Casimir inequalities for a spin-1 Heisenberg strip with two sites, two hexagons and one octagon per cell

Each cell n ∈ ℤ has spins aₙ and bₙ of length 1 (ħ = 1), and

H = Σₙ [aₙ·bₙ + aₙ·bₙ₊₁ + bₙ·aₙ₊₂].

Bound the ground-state energy per cell, e, in exact rationals by adding angular momenta.

Bounds and percentage ranges are rounded outwards (lower ends down, upper ends up), but a fraction's decimal after ≈ is rounded to the nearest. The gap and percentages come from the printed bounds.

Averaged over n, let x = ⟨aₙ·bₙ⟩, y = ⟨aₙ·bₙ₊₁⟩ and z = ⟨bₙ·aₙ₊₂⟩, so that e = x + y + z. A block here is two groups of spins, with one coupling inside each and one between them. The pairs in a group of total length A add up to [A(A + 1) − Σs(s + 1)]/2, and groups of lengths A ≥ B have a scalar product in [−B(A + 1), AB]. A block's lowest level is a linear inequality on the means, and a linear program combines these.

Single bonds give x ≥ −2, y ≥ −2 and z ≥ −2, so e ≥ −2 − 2 − 2 = −6.

Blocks of three spins:
- a₁·(b₁ + b₂) ≥ −1×(2 + 1), so x + y ≥ −3 (the last optimum had −4).
- b₁·(a₁ + a₃) ≥ −1×(2 + 1), so x + z ≥ −3 (was −4).
- b₂·(a₁ + a₄) ≥ −1×(2 + 1), so y + z ≥ −3 (was −4).
Then e = (1/2)(x + y) + (1/2)(x + z) + (1/2)(y + z) ≥ −3/2 − 3/2 − 3/2 = −9/2 = −4.5. An optimal point is x = −3/2, y = −3/2, z = −3/2.

Blocks of four spins:
- b₂·(a₁ + a₂ + a₄) ≥ −1×(3 + 1), so x + y + z ≥ −4 (was −9/2).
Then e = (x + y + z) ≥ −4. An optimal point is x = −1, y = −1, z = −2. Such blocks of five or six gain nothing in x, y and z alone.

All two-group blocks of up to six among seven consecutive spins (ordered a₁, b₁, a₂, …), with 9 unknowns, stay at −4.

From above, take products of blocks in which two groups at full length are coupled to their least total spin. The projection theorem gives the moments, and a bond between blocks has their product. Periods of 1, 2, 3 and 4 cells were searched.
- Single spins, repeated every cell: point a₁ up and b₁ down. Then x = −1, y = −1 and z = −1, so e ≤ −3.
- Pairs: nothing lower was found.
- Up to five spins, repeated every four cells: couple a₁ + a₂ + a₄ (spin 3) with b₂ to total spin 2, pointing up, so that, for example, ⟨a₁·b₂⟩ = −4/3, ⟨aᶻ₁⟩ = 8/9 and ⟨bᶻ₂⟩ = −2/3; likewise b₁ + b₃ + b₄ with a₃, pointing down. Then x = (−2×64/81 − 2×4/3)/4 = −86/81, y = (−2×4/3 − 2×64/81)/4 = −86/81 and z = (−2×4/3 − 2×64/81)/4 = −86/81, so e ≤ −86/27 ≈ −3.1852.

Numerically, locally translation-invariant density matrices on 7 spins certify e ≥ −3.903 (0.9 s for the best cluster tried), and a matrix-product state of bond dimension 32 certifies e ≤ −3.680 (1 s). The gap between the rational bounds −4 and −86/27 is 0.815, about 22% of |e| ≈ 3.680. By the numerical bounds, the rational lower bound's own error is 11 to 40% of that gap.

The matrix-product state has x = −1.246, y = −1.223 and z = −1.212 (uncertified).

With coupling J on the z bonds, e = x + y + Jz. The inequalities above give:

J | optimal x, y, z | e ≥
0 to 1 | −1, −2, −1 | −3 − J
1 to 4 | −1, −1, −2 | −2 − 2J